Stretching zero-point energy of HgH₂

Consider the 2 bonds of HgH₂, leaving out all other motion: 1 and 2 are Hg–H (1.654 Å, a = 1.48 Å⁻¹). With Δrᵢ a bond's extension and aᵢ its Morse parameter, let xᵢ = aᵢΔrᵢ ∈ ℝ, pᵢ = −i∂/∂xᵢ and yᵢ = 1 − exp(−xᵢ). Wilson's kinetic matrix and B3LYP/def2-TZVPP force constants, rounded and without couplings under 0.4%, give symmetric matrices g and f. In cm⁻¹, H = p·gp + y·fy, with

p·gp = 36.8(p₁² + p₂²) − 0.37p₁p₂,
y·fy = 26500(y₁² + y₂²) + 3300y₁y₂.

Bound its lowest eigenvalue E. All claims are about this model, not about experiment.

Bounds, including any figure marked "at least" or "at most", are rounded outwards (lower ones down, upper ones up); within lower bounds, ε and d·η/2 are rounded up, and the bonds' energies down, while the full N is shrunk slightly. The percentages below come from the printed numbers.

Uncoupled, each bond would be a Morse oscillator with energy √(gᵢᵢfᵢᵢ) − gᵢᵢ/4, in all 2·978.32215 = 1956.64430. Since |2gᵢⱼpᵢpⱼ| ≤ ε(gᵢᵢpᵢ² + gⱼⱼpⱼ²) for ε = |gᵢⱼ|/√(gᵢᵢgⱼⱼ), and likewise for f, paying for the cross terms leaves the shares (0.994, 0.994) of the gᵢᵢ and (0.937, 0.937) of the fᵢᵢ. So E ≥ 2·943.89 = 1887.78, and with one quantum in bond 1 the next level is at least 3720.69.

Completing a square with any vector field F(x) gives p·gp ≥ div F − F·g⁻¹F. Take F = N(y − η) for a matrix N with diagonal d, so that div F = Σdᵢ(1 − yᵢ), and put η = f⁻¹d/2. What remains is a quadratic form, and

E ≥ tr N − d·η/2 whenever f − Nᵀg⁻¹N ⪰ 0.

For N = diag(958.6, 958.6) that matrix has the pivots 1530, 8.82, and E ≥ 1917.2 − 16.33. The choice N = √(gf) makes the matrix vanish. Its trace is half the sum of the harmonic frequencies 1917.4, 2030.5, which before their rounding is at least 1973.9251. It has d = (986.96, 986.96) and η = (0.0175, 0.0175), whose unrounded values give d·η/2 ≤ 17.3019. A rounded version that passes the test exactly is N = [986.95, 28.28; 28.28, 986.95], which gives 1956.598.

From above, take the product of exp(−bᵢ(1 − mᵢ)xᵢ + bᵢyᵢ), with b = (26.83, 26.83) and means ⟨y⟩ = m = (0.0175, 0.0175). Its energy is 970.07 (kinetic) + 970.42 (variances) + 17.24 (m·fm). Ritz's method multiplies it by polynomials in y. Each distance below is to the best opposite bound, 1956.630514 or 1956.630516, relative to the anharmonic correction 17.3019.

method | bound | distance | time
N diagonal | ≥ 1900.87 | 322% | 20 ms
N full (4 entries) | ≥ 1956.6232 | 0.042% | 2 ms
degree 0 (1 function) | ≤ 1957.8 | 6.8% | 20 ms
degree 2 (6 functions) | ≤ 1956.646 | 0.090% | 10 ms
degree 4 (15 functions) | ≤ 1956.630543 | 0.00017% | 20 ms
degree 6 (28 functions) | ≤ 1956.630516 | 1.2×10⁻⁵% | 10 ms

Temple's inequality, with the variance 0.001068 at degree 6 and the next level's bound 3720.69, gives E ≥ 1956.630514. That beats the full N. So 1956.630514 ≤ E ≤ 1956.630516 for HgH₂, and the uncoupled value is too high by at least 0.013.

Relative to the diagonal, bonds 1 and 2 are coupled by −0.005 in g and 0.062 in f, and their y's have correlation −0.033 in the Ritz state. Ignoring it costs at most 56 from below (N diagonal) and at most 1.2 from above (a product).

For other masses, recalculate the full N, and the Ritz value at degree 6 with b and m adapted to the new g. A deuteron on bond 1 makes g₁₁ = 18.49 and 1673.4784 ≤ E ≤ 1673.4837.

Gaps and ratios use the printed bounds unless stated. Intermediate decimals and uncertified values are each rounded from full precision. The final lower bound is from Temple's inequality. The rounded N that is printed proves less.